Gap of a frustration-free condensate with 3 modes

N bosons with annihilators a, b, c have the Hamiltonian H/N, where H = B₁†B₁ + B₂†B₂ + B₃†B₃ + B₄†B₄ + B₅†B₅ + B₆†B₆ and
B₁ = a² − b²
B₂ = a² − c²
B₃ = ab − ac
B₄ = ab − bc
B₅ = ac − b²
B₆ = b² − bc
Bound the least nonzero level Δ as N → ∞.

All bounds are rounded outwards (lower ones down, upper ones up). The percentage width comes from the printed bounds.

H is a sum of positive terms hᵢⱼ, one for each pair of particles. On monomials in the creation operators it acts by differentiation, and is an integer matrix. Two particles: H = [[4,0,0,−2,0,−2], [0,2,−1,0,−1,0], [0,−1,2,−2,0,0], [−2,0,−1,6,−1,0], [0,−1,0,−2,2,0], [−2,0,0,0,0,2]] on a²,ab,ac,b²,bc,c². So a pair term has norm at most 7.939.

Upper bounds. A condensate φ on which every B vanishes has zero energy. Move one boson to an eigenvector of the weighted sum of ∇B∇Bᵀ/|φ|². That state is an eigenstate of H/N up to an error of order 1/√N, so each nonzero eigenvalue x is at least Δ. For example, by amplitudes a:b:c,
1:1:1 has [[10,−6,−4], [−6,10,−4], [−4,−4,8]]/3, x(x − 4)(3x − 16) = 0, so Δ ≤ 4.

Lower bounds. H² sums products of pair terms that coincide (≥ 0), share one particle (T) or are disjoint (R ≥ 0). If T + tR ≥ κH for n particles and some fixed t, averaging over the n-subsets of N particles gives T + tR(n − 3)/(N − 3) ≥ κH(N − 2)/(n − 2). For large N the left side is at most H², so Δ ≥ κ/(n − 2). For n = 3, κ is the least generalized eigenvalue away from the zero mode. On the class of connected states on which H acts:
a³,a²b,a²c,ab²,abc,ac²,b³,b²c,bc²,c³: H = [[12,0,0,−2,0,−2,0,0,0,0], [0,8,−2,0,−1,0,−6,0,−2,0], [0,−2,8,−2,0,0,0,−2,0,−6], [−6,0,−2,10,−2,0,0,−2,0,0], [0,−2,0,−4,6,−2,−6,0,−2,0], [−6,0,0,0,−1,6,0,−2,0,0], [0,−2,0,0,−1,0,18,−2,0,0], [0,0,−2,−2,0,−2,−6,10,−2,0], [0,−2,0,0,−1,0,0,−2,6,0], [0,0,−2,0,0,0,0,0,0,6]], T = [[96,0,0,−24,4,−24,0,8,0,0], [0,50,−24,4,−4,2,−90,16,−14,12], [0,−24,50,−16,3,0,24,−12,4,−48], [−72,4,−16,72,−20,16,12,−28,8,12], [24,−8,6,−40,36,−16,−84,18,−12,0], [−72,2,0,16,−8,32,18,−16,0,0], [0,−30,8,4,−14,6,222,−40,6,0], [24,16,−12,−28,9,−16,−120,70,−16,0], [0,−14,4,8,−6,0,18,−16,24,0], [0,4,−16,4,0,0,0,0,0,24]], κ = 1.448
So Δ ≥ 1.44.

Lower bounds on Δ as n grows. Knabe's version uses only the n-particle gap ε and the pair term's norm, and the other columns are κ/(n − 2):
n | largest matrix | gap ε of H ≥ | Knabe (ε − 7.939)/(n − 2) | t = 0 | t = 1 | t = 100 | seconds
3 | 10 | 3.35 | none | 1.44 | 1.44 | 1.44 | 0.02
4 | 15 | 7.076 | none | 1.76 | 2.54 | 3.987 | 0.03
5 | 21 | 12.06 | 1.37 | 2.07 | 3.28 | 3.9946 | 0.03
7 | 36 | 23.28 | 3.0682 | 2.29 | 3.72 | 3.9974 | 0.03
10 | 66 | 35.45 | 3.43 | 2.37 | 3.85 | 3.9985 | 0.04
15 | 136 | 55.51 | 3.65 | 2.41 | 3.920 | 3.99915 | 0.08
25 | 351 | 95.55 | 3.80 | 2.44 | 3.957 | 3.99953 | 0.6

So 3.99953 ≤ Δ ≤ 4, a width of 0.012% of the upper bound. A worst state (uncertified) at n = 25, t = 100 has mean composition 33:33:34%, against 33:33:33% (100% in all before rounding) for the best condensate above.